The vertical singlet–triplet gap of trans-HAsAsH, by partitioning

HAsAsH is a chain H–As–As–H with dihedral angle τ (0° is cis), with its middle bond along z, lying in the yz plane when planar. It has As–H = 1.54 Å, As–As = 2.26 Å, ∠HAsAs = 93° and τ = 180°. Ĥ is the Coulomb Hamiltonian of 10 electrons (58 more are frozen) in 9 orbitals: 11bu² 12bu² 12ag² 13ag² 5au² of Hartree–Fock (RHF) in cc-pVDZ, and the 4 virtual combinations closest to the STO-3G space. Its rounded integrals define a finite-basis problem, not the continuum one. Energies are in mEh, with totals counted from E(RHF) = −4469.489 Eh. The Fock levels are 11bu −702 (74% on As), 12bu −469 (77% on As), 12ag −449 (57% on As), 13ag −352 (94% on As), 5au −324 (100% on As), 5bg 58 (100% on As), 13bu 254 (91% on As), 14bu 370 and 14ag 370. Percentages are uncertified weights of orbitals on sets of like atoms and, below, of vectors in excitations i → a of the RHF determinant (only the largest are listed). The active orbitals are then relaxed to minimize the mean energy of the two states below (CASSCF), and keep their names.

Bound G = E(triplet) − E(singlet) between the lowest states of each spin in these orbitals (labels in C₂h), from growing sets of perturbatively selected configurations. Bounds are rounded outwards. Widths are taken from the printed bounds; other table entries, intermediate steps and diagnostics use unrounded values.

As an exception, the bounds on G come from the printed bounds on the two energies. The Ritz bound U is rounded up.

Each set starts from the heaviest configuration in its spin's lowest state, as found by an untimed diagonalization. The kept configurations give a Ritz bound U, with residual r. Replacing Ĥ's block among the others by anything smaller gives a lower bound, as a small Schur complement. Two choices are a flat floor q, and a scaled diagonal U + κ(D − U), with D each configuration's mean energy. The best q and κ are found from that whole block, and proved by Cholesky factorizations. For small r, the scaled bound is usually about U − e₂/κ, where e₂ = Σr²/(D − U) is the second-order correction.

The singlet (1402 ¹Ag states) starts from RHF's occupations. Its largest second-order terms are 32.7 (5au² → 5bg²), 18.4 (13ag 5au → 5bg 13bu) and 6.72 (12ag 5au → 5bg 13bu). With a residual norm of 267.32 and q = 167, the flat bound is 84.90 − √(82.10² + 267.32²) ≈ −194.8.
kept | ms | U | ‖r‖ | q | flat bound | e₂ | κ | scaled bound | state that limits κ
1 | 1400 | 2.8 | 267 | 167 | −194.8 | 110 | 0.42 | −151.7 | 55% 5au² → 5bg²
6 | 1200 | −35.6 | 217 | 180 | −170.3 | 43.7 | 0.51 | −110.9 | 12% 13ag → 14ag
25 | 1500 | −59.4 | 164 | 258 | −135.5 | 21.8 | 0.56 | −98.2 | 6.7% 13ag → 14ag
91 | 1200 | −79.0 | 81.5 | 268 | −104.2 | 4.14 | 0.59 | −86.8 | 49% 12ag 13ag → 5bg²
257 | 1300 | −82.2 | 44.5 | 526 | −85.9 | 1.02 | 0.64 | −84.0 | 10% 12bu² 5au → 5bg 14bu 14ag
631 | 2300 | −83.24 | 16.1 | 818 | −83.56 | 0.119 | 0.74 | −83.42 | 13% 12ag² 13ag² 5au → 5bg 13bu² 14bu 14ag
With 257 kept, the scaled bound is 0.63 under the uncertified −83.371, and the flat one 2.5. Plain U − e₂ is no bound: with 6 kept it gives −79.3, above that −83.371.

The triplet (1910 ³Bu states) starts from 5au → 5bg. Its largest second-order terms are 4.94 (13ag² 5au → 5bg 13bu²), 4.58 (12bu 12ag 5au → 5bg 14bu 14ag) and 3.42 (12bu 12ag 5au → 5bg 13bu 14ag). With a residual norm of 215.14 and q = 166, the flat bound is 99.39 − √(66.61² + 215.14²) ≈ −125.9.
kept | ms | U | ‖r‖ | q | flat bound | e₂ | κ | scaled bound | state that limits κ
1 | 4000 | 32.8 | 215 | 166 | −125.9 | 45.5 | 0.38 | −62.3 | 66% 13ag → 13bu
11 | 5600 | 23.8 | 200 | 166 | −123.7 | 37.6 | 0.40 | −56.8 | 66% 13ag → 13bu
35 | 4600 | 8.1 | 156 | 167 | −90.5 | 21.9 | 0.42 | −39.6 | 64% 13ag → 13bu
115 | 3900 | −8.8 | 90.7 | 177 | −56.1 | 6.38 | 0.46 | −23.7 | 58% 13ag → 13bu
341 | 4300 | −15.2 | 35.7 | 331 | −19.7 | 0.676 | 0.55 | −16.6 | 45% 13ag → 14bu
861 | 6700 | −15.88 | 10.9 | 524 | −16.14 | 0.0667 | 0.66 | −16.00 | 8.7% 12bu 13ag → 14ag²
With 341 kept, the scaled bound is 0.64 under the uncertified −15.961, and the flat one 3.7. Plain U − e₂ is no bound: with 1 kept it gives −12.7, above that −15.961. Ignoring the signs outside the kept 341, as Gershgorin's discs do, would cut κ from 0.55 to −0.54.

Factorizations show that no other symmetry of either spin in this space falls below its bound. Row by row, with the better lower bound, G lies in [−65.1, 184.5], [−21.2, 134.7], [19.8, 106.3], [55.3, 78.0], [65.6, 68.8] and [67.24, 67.54]. The last is [1.8296, 1.8379] eV, with a width of 0.45% of the uncertified |G| = 67.41 mEh. In this space the singlet is lower, as row 3 is the first to show.

Varying As–As, with new orbitals and about 45% kept:
As–As | singlet | energy | triplet | energy | G
2.00 Å | ¹Ag, 91% RHF's occupations | [−45.43, −45.29] | ³Bu, 95% 5au → 5bg | [62.912, 62.983] | [108.202, 108.413]
2.26 Å | ¹Ag, 88% RHF's occupations | [−83.42, −83.24] | ³Bu, 94% 5au → 5bg | [−16.00, −15.88] | [67.24, 67.54]
2.60 Å | ¹Ag, 80% RHF's occupations | [−69.23, −69.05] | ³Bu, 92% 5au → 5bg | [−35.65, −35.51] | [33.40, 33.72]
3.10 Å | ¹Ag, 61% RHF's occupations | [−30.90, −30.78] | ³Bu, 81% 5au → 5bg | [−19.73, −19.60] | [11.05, 11.30]
3.60 Å | ¹Ag, 40% RHF's occupations | [−10.681, −10.613] | ³Bu, 57% 5au → 5bg | [−6.155, −6.072] | [4.458, 4.609]

So G falls at each step from 2.00 Å to 3.60 Å.